Matching powers in a factorization for a sextic potential in three dimensions

(a) A particle in three dimensions has H = −∇² + V with V = 9r⁶/4 − 3r⁴ − 8r² (ħ²/2m = 1). E₀ is its lowest energy with angular momentum ℓ = 1. Choose the factorization so as to cancel as much of V as possible. Does it give E₀ exactly?
(b) As in (a), with V = 9r⁶/4 − 3r⁴ − 11r² and ℓ = 2.

Bounds are rounded outwards (lower ones down, upper ones up). Gaps and percentages come from the rounded numbers as printed.

(a) Writing ψ = rYf(r), with Y a spherical harmonic, makes f a radial function in 5 dimensions, with ∇²f = f″ + 4f′/r and weight r⁴.

For real W(r), integrating ‖f′ + Wf‖² by parts gives H = A†A + U, with A = d/dr + W and U = V + div W − W², where div W = W′ + 4W/r (it is enough to treat f that vanish near r = 0). As A†A ≥ 0, E₀ ≥ inf U, and a number lies under U if the difference can be written with no negative term. Take W = ar³ + br, and cancel the coefficients in U of
  r⁶: 9/4 − a² = 0, take a = 3/2
  r⁴: −2ab − 3 = −3b − 3 = 0, so b = −1

With W = 3r³/2 − r,
  div W = 21r²/2 − 5 and W² = 9r⁶/4 − 3r⁴ + r²
  U = 3r²/2 − 5
  U + 5 = 3r²/2 ≥ 0
so E₀ ≥ −5, though not with equality, as U isn't constant.

It pays to cancel less. For W = 4r³/3 − 7r/12,
  div W = 28r²/3 − 35/12 and W² = 16r⁶/9 − 14r⁴/9 + 49r²/144
  U = 17r⁶/36 − 13r⁴/9 + 143r²/144 − 35/12
  U + 773/250 = 17r⁶/36 − 13r⁴/9 + 143r²/144 + 263/1500 = (r² − 8/5)²(17r²/36 + 247/3840) + (3/1280)(r² − 32/15)² ≥ 0
so E₀ ≥ −773/250 > −3.10.

Upper bound. The mean energy of any trial state is at least E₀. Take f = φ = r^(5/2) e^(−7r²/4), so that f′/φ = 5/(2r) − 7r/2. Averaging over the normalized φ², ⟨rⁿ⁺²⟩/⟨rⁿ⟩ = (n + 10)/7, so ⟨1/r²⟩ = 7/8, ⟨r²⟩ = 10/7, ⟨r⁴⟩ = 120/49 and ⟨r⁶⟩ = 240/49. Then
  kinetic = ⟨49r²/4 − 35/2 + 25/(4r²)⟩ = 35/2 − 35/2 + 175/32 = 175/32
  potential = ⟨9r⁶/4 − 3r⁴ − 8r²⟩ = 540/49 − 360/49 − 80/7 = −380/49
and E₀ ≤ 175/32 − 380/49 = −3585/1568 < −2.28.

So −3.10 ≤ E₀ ≤ −2.28, a gap of 9.7% of the height above the bottom of the well (8.48). Numerically (uncertified) E₀ ≈ −2.791. On the same scale the lower bounds −5.00 and −3.10 miss it by 26% and 3.6%, and the upper by 6.0%.

(b) Writing ψ = r²Yf(r), with Y a spherical harmonic, makes f a radial function in 7 dimensions, with ∇²f = f″ + 6f′/r and weight r⁶.

For real W(r), integrating ‖f′ + Wf‖² by parts gives H = A†A + U, with A = d/dr + W and U = V + div W − W², where div W = W′ + 6W/r (it is enough to treat f that vanish near r = 0). Take W = ar³ + br, and cancel the coefficients in U of
  r⁶: 9/4 − a² = 0, take a = 3/2
  r⁴: −2ab − 3 = −3b − 3 = 0, so b = −1

With W = 3r³/2 − r,
  div W = 27r²/2 − 7 and W² = 9r⁶/4 − 3r⁴ + r²
  U = 3r²/2 − 7
  U + 7 = 3r²/2 ≥ 0
so E₀ ≥ −7, though not with equality, as U isn't constant.

It pays to cancel less. For W = 11r³/10,
  div W = 99r²/10 and W² = 121r⁶/100
  U = 26r⁶/25 − 3r⁴ − 11r²/10
  U + 591/100 = 26r⁶/25 − 3r⁴ − 11r²/10 + 591/100 = (r² − 21/10)²(26r²/25 + 1709/2250) + (1369/2250)(r² − 759/370)² ≥ 0
so E₀ ≥ −591/100 = −5.91.

Upper bound. Take f = φ = r⁴ e^(−9r²/4), so that f′/φ = 4/r − 9r/2. Averaging over the normalized φ², ⟨rⁿ⁺²⟩/⟨rⁿ⟩ = (n + 15)/9, so ⟨1/r²⟩ = 9/13, ⟨r²⟩ = 5/3, ⟨r⁴⟩ = 85/27 and ⟨r⁶⟩ = 1615/243. Then
  kinetic = ⟨81r²/4 − 36 + 16/r²⟩ = 135/4 − 36 + 144/13 = 459/52
  potential = ⟨9r⁶/4 − 3r⁴ − 11r²⟩ = 1615/108 − 85/9 − 55/3 = −1385/108
and E₀ ≤ 459/52 − 1385/108 = −1403/351 < −3.99.

So −5.91 ≤ E₀ ≤ −3.99, a gap of 16% of the height above the bottom of the well (12.0). Numerically (uncertified) E₀ ≈ −4.396. On the same scale the lower bounds −7.00 and −5.91 miss it by 22% and 13%, and the upper by 3.4%.